7 repelling beads joined by 9 springs

Classical beads a to g move in three dimensions. Each of the springs ab, ag, bc, bd, bg, cd, ce, cf, fg has the energy r²/2, and each of the 21 pairs of beads adds 1/r, r being their distance. Springs can cross. Enclose the lowest energy E₀.

Bounds are rounded outwards (lower ones down, upper ones up), the best c down, and energies in other dimensions up. Gaps come from the printed bounds.

For any w > 0, 1/r ≥ m(w) − wr²/2 with m = (3/2)w^(1/3), and equality at w = 1/r³. Giving each pair a weight w leaves Σ m(w) plus a quadratic form in the positions, with the matrix Ω = L − L(w), where L is the springs' graph Laplacian and L(w) that of the weights. So Ω ⪰ 0 proves E₀ ≥ Σ m(w).

Equal weights. The degrees are 2, 4, 4, 2, 1, 2, 3, and det(λ − L) = λ(λ² − 6λ + 7)(λ⁴ − 12λ³ + 47λ² − 68λ + 30). Its lowest nonzero root, 0.7961, must cover the eigenvalue 7w of L(w), so w = 0.1137 (rounded down) and E₀ ≥ 15.26.

Paths. There are 9, 10, 2 pairs at graph distances D = 1, 2, 3. Try w = c/D³. By Cauchy–Schwarz a pair's r² is at most D times the sum of r² along a shortest path, so it loads each spring there by c/D², shared equally among such paths. The loads, divided by c, are
ce: 1 + 3/4 + 2/9 = 1.9722
bc: 1 + 3/4 + (3/2)/9 = 1.9167
cf: 1 + 3/4 + (1/2)/9 = 1.8056
ab: 1 + 2/4 + 1/9 = 1.6111
bg fg: 1 + 2/4 + (1/2)/9 = 1.5556
bd cd: 1 + 2/4 = 1.5
ag: 1 + 1/4 = 1.25
Loads up to 1 keep Ω ⪰ 0, so c ≈ 0.5070. The unrounded c gives m ≈ 1.1961, 0.5981, 0.3987 and E₀ ≥ 17.54. Testing Ω directly allows c = 0.5987, for 18.54.

Free weights. E is convex in the Gram matrix of the beads, so its minimum in 6 dimensions is easy to find, and its unrounded distances give the best w, here rounded down.
pairs | D | r | w | m
ab | 1 | 1.191 | 0.591 | 1.25879
ag | 1 | 1.063 | 0.831 | 1.41024
bc | 1 | 1.296 | 0.459 | 1.15708
bd | 1 | 1.128 | 0.696 | 1.32931
bg | 1 | 1.139 | 0.677 | 1.31711
cd | 1 | 1.146 | 0.663 | 1.30796
ce | 1 | 1.298 | 0.457 | 1.15539
cf | 1 | 1.290 | 0.466 | 1.16293
fg | 1 | 1.192 | 0.59 | 1.25808
ac | 2 | 2.423 | 0.0702 | 0.61878
ad | 2 | 2.240 | 0.0889 | 0.66946
af | 2 | 2.188 | 0.0954 | 0.68539
be | 2 | 2.580 | 0.0582 | 0.58130
bf | 2 | 1.598 | 0.245 | 0.93860
cg | 2 | 1.864 | 0.154 | 0.80402
de | 2 | 2.046 | 0.116 | 0.73155
df | 2 | 2.217 | 0.0917 | 0.67642
dg | 2 | 2.216 | 0.0919 | 0.67691
ef | 2 | 2.189 | 0.0953 | 0.68516
ae | 3 | 3.721 | 0.0194 | 0.40305
eg | 3 | 3.089 | 0.0339 | 0.48546
Ω has the diagonal 0.304, 1.274, 1.731, 0.253, 0.22, 0.417, 0.622, and exact elimination finds only the positive pivots 0.304, 0.724, 1.44, 0.03, 0.002, 0.006. So E₀ ≥ 19.3129. Weights of 14 digits (<0.01 s) give 19.319825, and with the best of 150 descents in 3D,
19.319825 ≤ E₀ ≤ 19.319826.

Relative to the upper bound, the gap is 21% with equal weights, 9.2% with paths, 4.0% with the best c and under 0.0001% with free weights. The relaxed optimum spans 2 dimensions (numerically), with Σx² = 8.92, 3.00 along its principal axes. In a ground state the form ½ Σ Ω_ij x_i·x_j of the 14-digit weights can't exceed their gap, 1×10⁻⁶. Past its lowest 3, the eigenvalues of that Ω exceed 0.11, so the squared distances from a plane sum to at most 2×10⁻⁵. In 1D the best found is 22.416.